Ground-state bootstrap of coupled anharmonic modes

On the whole of ℝ³, with ħ = 1, H = ½(p_x² + p_y² + p_z²) + V and
  V = −0.5x² + 0.5x⁴ + 0.1y⁴ + 0.5z² + 0.1z⁴ + 0.5x²y² + xy − 0.1xyz² − 0.1y²z².
Bound the ground energy E₀ on both sides.

Bounds, including derived ones, are rounded outwards (lower ones down, upper ones up). Widths, growth factors and percentages come from the printed numbers, and keep two significant digits.

The ground state is invariant under z → −z and (x, y) → (−x, −y). The partial derivatives of V are
  V_x = 2x³ + xy² − 0.1yz² − x + y
  V_y = x²y − 0.1xz² + 0.4y³ − 0.2yz² + x
  V_z = −0.2xyz − 0.2y²z + 0.4z³ + z
Stationarity, ⟨[H, O]⟩ = 0, gives
  O = xp_x: ⟨p_x²⟩ = 2⟨x⁴⟩ + ⟨x²y²⟩ − 0.1⟨xyz²⟩ − ⟨x²⟩ + ⟨xy⟩
  O = yp_y: ⟨p_y²⟩ = ⟨x²y²⟩ − 0.1⟨xyz²⟩ + 0.4⟨y⁴⟩ − 0.2⟨y²z²⟩ + ⟨xy⟩
  O = zp_z: ⟨p_z²⟩ = −0.2⟨xyz²⟩ − 0.2⟨y²z²⟩ + 0.4⟨z⁴⟩ + ⟨z²⟩
  O = xp_y − yp_x: −⟨x³y⟩ − 0.1⟨x²z²⟩ − 0.6⟨xy³⟩ − 0.2⟨xyz²⟩ + 0.1⟨y²z²⟩ + ⟨x²⟩ + ⟨xy⟩ − ⟨y²⟩ = 0
So E₀ = ⟨ε⟩, with ε = 1.5x⁴ + 1.5x²y² − 0.3xyz² + 0.3y⁴ − 0.3y²z² + 0.3z⁴ − x² + 2xy + z².

Every state has ⟨O†O⟩ ≥ 0, and the ground state also has ⟨O†[H, O]⟩ ≥ 0, as O cannot lower its energy. For O = ∂_x + W, with a polynomial W, these are ⟨P⟩ ≥ 0 and ⟨N⟩ ≥ 0, where
  P = xV_x + W² − W_x, N = ½V_xx − 2WV_x + 0.5|∇W|², and likewise in the other variables.

From below:
  O = ∂_x + x + 0.5y: P₁ = 2x⁴ + x²y² − 0.1xyz² + 2xy + 0.25y² − 1
  O = ∂_y + 0.5x + 0.8y: P₂ = x²y² − 0.1xyz² + 0.4y⁴ − 0.2y²z² + 0.25x² + 1.8xy + 0.64y² − 0.8
  O = ∂_z + z: P₃ = −0.2xyz² − 0.2y²z² + 0.4z⁴ + 2z² − 1
  ε − 0.5P₁ − 0.5P₂ − 0.5P₃ = 0.5x⁴ + 0.5x²y² − 0.1xyz² + 0.1y⁴ − 0.1y²z² + 0.1z⁴ − 1.125x² + 0.1xy − 0.445y² + 1.4
This equals 0.72 + vᵀGv, where the positive pivots of G's Gaussian elimination show that it is a sum of squares:
  v = (z², y², xy, x², 1), G = [0.1, −0.05, −0.05, 0, 0; −0.05, 0.1, 0, 0.18, −0.2225; −0.05, 0, 0.14, 0, 0.05; 0, 0.18, 0, 0.5, −0.5625; 0, −0.2225, 0.05, −0.5625, 0.68], pivots ≈ 0.10, 0.075, 0.11, 0.034, 0.0080
Hence E₀ ≥ 0.72.

From above:
  O = ∂_x + 2.1x + 0.2y: N₄ = −8.4x⁴ − 0.8x³y − 4.2x²y² − 0.4xy³ + 0.42xyz² + 0.04y²z² + 7.2x² − 3.8xy + 0.1y² + 1.725
  O = ∂_y + 0.2x + 1.4y: N₅ = −0.4x³y − 2.8x²y² + 0.04x²z² − 0.16xy³ + 0.36xyz² − 1.12y⁴ + 0.56y²z² + 0.1x² − 2.8xy + 0.6y² − 0.1z² + 1
  O = ∂_z + 1.2z: N₆ = 0.48xyz² + 0.48y²z² − 0.96z⁴ − 0.1xy − 0.1y² − 1.8z² + 1.22
  −ε − 0.22N₄ − 0.32N₅ − 0.49N₆ = 0.348x⁴ + 0.304x³y + 0.32x²y² − 0.0128x²z² + 0.1392xy³ − 0.1428xyz² + 0.0584y⁴ − 0.1232y²z² + 0.1704z⁴ − 0.616x² − 0.219xy − 0.165y² − 0.086z² − 1.2973
This equals −1.6 + vᵀGv:
  v = (z², y², xy, x², 1), G = [0.1704, −0.0616, −0.0714, −0.0064, −0.043; −0.0616, 0.0584, 0.0696, 0.11, −0.0825; −0.0714, 0.0696, 0.1, 0.152, −0.1095; −0.0064, 0.11, 0.152, 0.348, −0.308; −0.043, −0.0825, −0.1095, −0.308, 0.3027], pivots ≈ 0.17, 0.036, 0.017, 0.0060, 0.011
Hence E₀ ≤ 1.6.

Give weight 1 to x, y and z and weight 2 to each momentum. Both conditions, for all O up to a total weight, and stationarity, for products of two such O, form a semidefinite program in the moments. Its least and greatest ⟨H⟩ bound E₀, and its duals are checked exactly. The width between the bounds is relative to the zero-point energy, E₀ − min V ≈ 1.72.

constraints | free moments | lower | upper | width | seconds
⟨V⟩ with position moments only | 13 | −0.5122 | none | — | 0.03
weight 2, without ⟨O†[H, O]⟩ ≥ 0 | 12 | 0.75 | none | — | 0.04
weight 2 (13 operators) | 12 | 0.75 | 1.58 | 0.48 | 0.06
weight 3 (32 operators) | 32 | 1.1984 | 1.31 | 0.065 | 0.2
weight 4 (71 operators) | 65 | 1.208034 | 1.2111 | 0.0018 | 0.9
weight 5 (140 operators) | 129 | 1.20810740 | 1.2081153 | 4.6×10⁻⁶ | 9
weight 6 (259 operators) | 225 | 1.20810797 | 1.20810802 | 2.9×10⁻⁸ | 90

Trial states give E₀ ≤ 1.295 (Hartree product) and E₀ ≤ 1.20810799 (24 oscillator states a variable). The bootstrap's upper bound passes the first at weight 4.

With constraints left out at weight 4, each bound's distance from the opposite end of the best interval, [1.20810797, 1.20810799], grows by the factor in brackets:

restriction | lower | upper
no O above weight 2 mixes variables | 1.179 (×390) | 1.315 (×36)
no O above weight 2 mixes three variables | 1.20799 (×1.6) | 1.2115 (×1.1)
⟨O†O⟩ only without momenta | 1.07 (×1900) | 1.290 (×27)
⟨O†[H, O]⟩ ≥ 0 only to weight 3, stationarity kept | 1.1984 (×130) | 1.31 (×34)
no O of weight 4 acts on x | 1.2035 (×62) | 1.284 (×25)

The same constraints bound other means. The further columns are uncertified.

mean of | certified at weight 4 | a loose optimum at weight 2, without ⟨O†[H, O]⟩ ≥ 0 | Hartree product state
x² | [0.4455, 0.4486] | 0.74 | 0.40
y² | [0.6250, 0.6298] | 0.93 | 0.53
z² | [0.42453, 0.42466] | 0.48 | 0.43
xy | [−0.1812, −0.1770] | −0.46 | 0 within 10⁻⁴
y²z² | [0.2732, 0.2756] | 1.14 | 0.23
x²z² | [0.1875, 0.1890] | 0.097 | 0.17
x⁴ | [0.5065, 0.5109] | 0.70 | 0.42
p_x² | [0.6757, 0.6796] | 0.49 | 0.65

The covariance of x and y is in [−0.1812, −0.1770], so they are anticorrelated. A Gaussian with variances 0.38, 0.52 and 0.42 gives E₀ ≤ 1.315, above the best upper bound by 6.2% of the zero-point energy. The harmonic approximation min V + ½Σω, with min V ≈ −0.512 and ω ≈ 1.00, 1.21, 1.94, gives 1.563, which is provably too high.